Anisotropic chiral Rabi model: seventh level of a sector

A doublet (σz = ±1, σ₊ = σ₋† = |↑⟩⟨↓|) couples to untruncated oscillators a and b. In units of a's quantum,
H = a†a + b†b + 0.25σz + 0.8(aσ₊ + a†σ₋) + 0.6(b†σ₊ + bσ₋).
Enclose the seventh-lowest eigenvalue E among the states that H connects to |0,0,↓⟩ (no quanta in a, none in b).

Bounds are rounded outwards (lower ones down, upper ones up). Gaps come from the printed numbers.

aσ₊ annihilates |0,0,↓⟩, and b†σ₊ and a†σ₋ alternately generate |0,0,↓⟩, |0,1,↑⟩, |1,1,↓⟩, |1,2,↑⟩, |2,2,↓⟩, …. In this chain d(n) = ⟨n|H|n⟩ and β(n) = ⟨n−1|H|n⟩², counting sites from 0.
|j,j,↓⟩: d(2j) = j + j − 0.25 = 2j − 0.25, β(2j) = 0.64j.
|j,j+1,↑⟩: d(2j+1) = j + (j+1) + 0.25 = 2j + 1.25, β(2j+1) = 0.36(j+1).
Thus d = −0.25, 1.25, 1.75, 3.25, 3.75, 5.25, 5.75, 7.25, … and β = 0, 0.36, 0.64, 0.72, 1.28, 1.08, 1.92, 1.44, ….

For any weight q > 0, a link can lower the energy by at most qψ(n)² + (β/q)ψ(n−1)², by a completed square. So H ≥ diag R, with R(n) = d(n) − q(n) − β(n+1)/q(n+1) and q(0) = 0. For the tail, q(2j) = 0.64j and q(2j+1) = 0.5(j+1) give
R(2j) = 2j − 0.25 − 0.64j − 0.72 = 1.36j − 0.97,
R(2j+1) = 2j + 1.25 − 0.5(j+1) − 1 = 1.5j − 0.25.
Beyond site 12, R(n) ≥ R(14) = 8.55 ≥ x = 5.684, so there the pivots of H − x, eliminated inwards by p(n) = d(n) − x − β(n+1)/p(n+1), are at least q(n). From q(13) = 3.5, rounding down:
p(12): 6.066 − 2.52/3.5 → 5.346
p(11): 5.566 − 3.84/5.346 → 4.847
p(10): 4.066 − 2.16/4.847 → 3.62
p(9): 3.566 − 3.2/3.62 → 2.682
p(8): 2.066 − 1.8/2.682 → 1.394
p(7): 1.566 − 2.56/1.394 → −0.271
p(6): 0.066 + 1.44/0.271 → 5.379
p(5): −0.434 − 1.92/5.379 → −0.791
p(4): −1.934 + 1.08/0.791 → −0.569
p(3): −2.434 + 1.28/0.569 → −0.185
p(2): −3.934 + 0.72/0.185 → −0.043
p(1): −4.434 + 0.64/0.043 → 10.449
p(0): −5.934 − 0.36/10.449 → −5.969
With six negative pivots, Sylvester's law of inertia allows at most six levels below x, so E ≥ 5.684.

Cutting the chain after site 12 can only raise each level (Ritz). At x = 5.686, rounding up:
p(12): 6.064 → 6.064
p(11): 5.564 − 3.84/6.064 → 4.931
p(10): 4.064 − 2.16/4.931 → 3.626
p(9): 3.564 − 3.2/3.626 → 2.682
p(8): 2.064 − 1.8/2.682 → 1.393
p(7): 1.564 − 2.56/1.393 → −0.273
p(6): 0.064 + 1.44/0.273 → 5.339
p(5): −0.436 − 1.92/5.339 → −0.795
p(4): −1.936 + 1.08/0.795 → −0.577
p(3): −2.436 + 1.28/0.577 → −0.217
p(2): −3.936 + 0.72/0.217 → −0.618
p(1): −4.436 + 0.64/0.618 → −3.4
p(0): −5.936 + 0.36/3.4 → −5.83
Seven are negative, so E < 5.686.

Likewise, with more digits and enough sites to converge, for levels 1 to 8:
level | uncoupled | lower | upper
1 | −0.25 | −0.5006 | −0.5005
2 | 1.25 | 0.7074 | 0.7075
3 | 1.75 | 1.8625 | 1.8626
4 | 3.25 | 2.6500 | 2.6501
5 | 3.75 | 3.7925 | 3.7926
6 | 5.25 | 4.7655 | 4.7656
7 | 5.75 | 5.6847 | 5.6848
8 | 7.25 | 6.8616 | 6.8617
Levels 3 and 4 stay at least 0.787 apart.

Levels 6 to 8 have the mean spacing D ≈ 1.05. Each row is a separate certificate, whose pivots keep more digits than the worked ones.
last site kept | lower (pivots) | upper (chain cut there) | gap/D | time
6 | 4.25 (tail) | 7.07 | 2.7 | 4 ms
7 | 4.47 (tail) | 6.47 | 1.9 | 4 ms
9 | 5.674 | 5.740 | 0.063 | 3 ms
11 | 5.6840 | 5.6858 | 0.0017 | 3 ms
13 | 5.684708 | 5.684719 | 1.0e-5 | 4 ms
15 | 5.684713243 | 5.684713272 | 2.8e-8 | 4 ms
(tail): set by the least R further out.

The uncertified eigenvector's largest weights are 32% on |4,4,↓⟩, 24% on |3,4,↑⟩ and 19% on |2,3,↑⟩, with ⟨a†a⟩ ≈ 3.09, ⟨b†b⟩ ≈ 3.63 and ⟨σz⟩ ≈ 0.077.